Relaxation rate of a birth–death process with inflow

A count n = 0, 1, 2, … rises by one at rate b(n) = 4 (inflow) and falls by one at rate d(n) = 2n + 10n/(n² + 4) (decay + substrate-inhibited removal). Bound the generator's gap Δ, with no cut-off on n.

Bounds are rounded outwards (lower ones down, upper ones up), and the constant B in Hardy's inequality is rounded up. Percentages come from the printed bounds.

For any observable f, the differences f(n+1) − f(n) decay under a tridiagonal matrix whose row n is −d(n), a(n) = b(n) + d(n+1), −b(n+1). Constants drop out, so its lowest level is Δ. A positive trial vector with successive ratios v(n) gives Chen's Barta-type bound Δ ≥ inf κ(n), κ = a(n) − d(n)/v(n−1) − b(n+1)v(n).
With v = 1, κ = (2n⁴ + 4n³ + 8n² + 6n + 80)/[(n² + 2n + 5)(n² + 4)], and runs 4, 2.5, 47/26, 22/13, 50/29, 103/58, …. Its least value is at n = 3, so Δ ≥ 22/13.
With v = 4/3, κ = (3n⁵ + 10n⁴ + 50n³ + 30n² + 107n + 320)/[6(n² + 2n + 5)(n² + 4)], and runs 8/3, 13/6, 655/312, 95/39, 503/174, 587/174, …. Its least value is at n = 2, so Δ ≥ 655/312.

From π(n+1)/π(n) = b(n)/d(n+1), the equilibrium π runs 0.324, 0.324, 0.199, 0.096, 0.038, 0.013, 0.0039, …, with median 1. Hardy's inequality gives Δ ≥ 1/(4B), where B is the largest product of a tail's probability and the resistance Σ1/(πb) between it and the median. From the unrounded π, the largest on each side are 1/b(0) = 1/4 for n = 0 and 0.1527 × 2.026 for n ≥ 3. So Δ ≥ 1/(4 × 0.31) ≥ 0.806.

To force κ ≥ x, take p(n) = b(n+1)v(n) from the pivots p(n) = a(n) − x − b(n)d(n)/p(n−1):
n | b | d | a | p at x = 2.48, rounded down | at 2.49, up
0 | 4 | 0 | 8 | 5.52 | 5.51
1 | 4 | 4 | 10.5 | 5.121 | 5.107
2 | 4 | 6.5 | 160/13 | 4.75 | 4.727
3 | 4 | 108/13 | 14 | 4.524 | 4.481
4 | 4 | 10 | 456/29 | 4.402 | 4.308
5 | 4 | 340/29 | 17.5 | 4.366 | 4.125
6 | 4 | 13.5 | 1024/53 | 4.472 | 3.74
7 | 4 | 812/53 | 360/17 | 4.992 | 2.301
8 | 4 | 292/17 | 392/17 | – | −9.29
As p(7) ≥ (6/5)b(8), continue with v = 6/5. Then κ(8 + j) − 2.48 ≥ (25j⁵ + 954j⁴ + 14686j³ + 112964j² + 429111j + 635120)/[75(j² + 16j + 68)(j² + 18j + 85)] ≥ 0, so Δ ≥ 2.48. The pivot −9.29 shows that a finite block has a level at or below 2.49, so Δ ≤ 2.49.

The same two tests, with x optimized:
pivots kept | tail v | Δ ≥ | Δ ≤ | width over the best upper bound | seconds
2 | 9/7 | 2.10 | 5.06 | 119% | 0.2
4 | 7/6 | 2.449 | 3.07 | 25% | 0.2
6 | 11/10 | 2.4790 | 2.59 | 4.5% | 0.2
7 | 11/10 | 2.4813 | 2.519 | 1.5% | 0.2
9 | 21/20 | 2.48356 | 2.4865 | 0.12% | 0.2
11 | 21/20 | 2.48360 | 2.48375 | 0.0060% | 0.2
13 | 21/20 | 2.48360 | 2.48362 | <0.001% | 0.2

So 2.48360 ≤ Δ ≤ 2.48362, a width of under 0.001% of the upper bound. Hardy reaches 32% of that bound, and v = 4/3 reaches 85%. The test function n has ⟨b⟩/Var n ≈ 4.000/1.543, about 1.04 times that bound (uncertified).